Bound states of a waveguide link with two leads

· · · · · · · · A ·
· · · · · · · B C →
· · · · · · · D · ·
· · · · E · F G · ·
← H I · J K L · · ·
· M N O P · Q R · ·

The lettered columns are 1, 3, 1, 1, 2, 1, 2 and 1 wide, and the rows, from the top, 3, 1, 3, 1, 2 and 2 high. Each arrow continues its row or column to infinity. With hard walls, bound the eigenvalues λₙ of −∇² below the continuum.

Bounds are rounded outwards (lower ones down, upper ones up). Gaps and binding energies come from the printed numbers.

The leads are 1 and 2 wide, so the continuum's edge is π²/4 = 2.467401. Hersch's method gives each shared border its own number p, and adds p∫ψ² over that border to the energy on one side and −p∫ψ² on the other, which changes nothing in total. Each piece then separates into intervals with these Robin coefficients at their ends (∞ at walls), and λ₁ is at least the lowest piece's level. The table gives each interval's two coefficients and its ground state, with rounded constants and coordinates measured within the piece, and adds up the exact levels, each rounded down.

piece | x ends: ground state | y ends: ground state | level ≥
A | (∞, ∞): sin(πx) | (−2.96, ∞): sinh(2.96(3−y)) | 9.869 − 8.762 = 1.107
B | (∞, 2.22): sin(1.31x) | (−1.2, ∞): sinh(0.790(1−y)) | 1.703 − 0.625 = 1.078
C | (−2.22, 2.97): sinh(2.21(1−x) + 0.96) | (∞, 2.96): sin(2.45y) | −4.894 + 6.003 = 1.109
D | (∞, ∞): sin(πx/2) | (−1.18, 1.2): sinh(1.18(3−y) + 2.4) | 2.467 − 1.393 = 1.074
E | (∞, ∞): sin(πx) | (−2.98, ∞): sinh(2.96(1−y)) | 9.869 − 8.787 = 1.082
F | (∞, 1.81): sin(2.25x) | (−2.07, ∞): sinh(1.99(1−y)) | 5.056 − 3.980 = 1.076
G | (−1.81, ∞): sinh(1.81(2−x)) | (∞, 1.18): sin(2.09y) | −3.267 + 4.349 = 1.082
H | (1.18, −0.51): sin(0.236x + 0.20) | (0.48, ∞): sin(1.01(2−y)) | 0.055 + 1.015 = 1.070
I | (0.51, ∞): sin(0.727(3−x)) | (−0.07, ∞): sin(0.738(2−y)) | 0.529 + 0.544 = 1.073
J | (∞, 1.18): sin(2.09x) | (−1.81, 2.98): sinh(1.81(2−y) + 0.70) | 4.349 − 3.274 = 1.075
K | (−1.18, 1.02): cosh(1.18(2−x) + 1.3) | (∞, ∞): sin(πy/2) | −1.397 + 2.467 = 1.070
L | (−1.02, ∞): sinh(0.245(1−x)) | (1.82, 2.07): sin(1.07(2−y) + 0.48) | −0.061 + 1.139 = 1.078
M | (∞, −0.62): sin(1.03x) | (∞, −0.48): sin(0.173y) | 1.057 + 0.029 = 1.086
N | (0.62, 1.18): sin(0.623(3−x) + 0.49) | (∞, 0.07): sin(0.828y) | 0.387 + 0.684 = 1.071
O | (−1.18, 1.17): cosh(1.18(1−x) + 2.7) | (∞, ∞): sin(πy/2) | −1.395 + 2.467 = 1.072
P | (−1.17, ∞): sinh(0.726(1−x)) | (∞, 1.81): sin(1.27y) | −0.528 + 1.601 = 1.073
Q | (∞, 1.2): sin(2.09x) | (∞, −1.82): sinh(1.82y) | 4.375 − 3.304 = 1.071
R | (−1.2, ∞): sinh(1.18(2−x)) | (∞, ∞): sin(πy/2) | −1.390 + 2.467 = 1.077

The lead at H, with p = −1.18, has π²/4 − 1.18² ≥ 1.075 and the lead at C, with p = −2.97, has π² − 2.97² ≥ 1.048. So λ₁ ≥ 1.048.

Cutting off a lead 1.5 widths down with a Robin wall of coefficient κ leaves a tail that costs at least its threshold minus κ². So λₙ is at least the smaller of that and the cut region's n-th level, which finite elements bound by Lehmann–Goerisch. The same functions, with tails that decay at the rate κ, give upper bounds. Binding is the edge minus the upper bound.

n | widest lead's κ | lower | upper | binding/edge | gap/binding
1 | 1.158 | 1.12597 | 1.12599 | 54.4% | 0.0015%
2 | 0.3915 | 2.31398 | 2.31403 | 6.22% | 0.033%

Neumann cuts at the arrows' tails (Robin ones in narrower leads) leave level 3 at or above 2.821, so exactly two levels lie below the edge. The maps give the trial probabilities in percent (uncertified), with the sign of ψ, or ± where both signs matter.

n = 1, with 1% in the leads:
 ·  ·  ·  ·  ·  ·  · <1
 ·  ·  ·  ·  ·  · <1 <1
 ·  ·  ·  ·  ·  · <1  ·
 ·  ·  · <1  · <1 <1  ·
 7 42  · <1 <1 <1  ·  ·
 4 45  1 <1  · <1 <1  ·

n = 2, with 20% in the leads:
  ·   ·   ·   ·   ·   ·   ·  <1
  ·   ·   ·   ·   ·   ·  <1  <1
  ·   ·   ·   ·   ·   ·  <1   ·
  ·   ·   ·  <1   ·  <1  <1   ·
−21 ±16   ·  <1  <1  <1   ·   ·
 −3 +32  +7  +1   ·  <1  <1   ·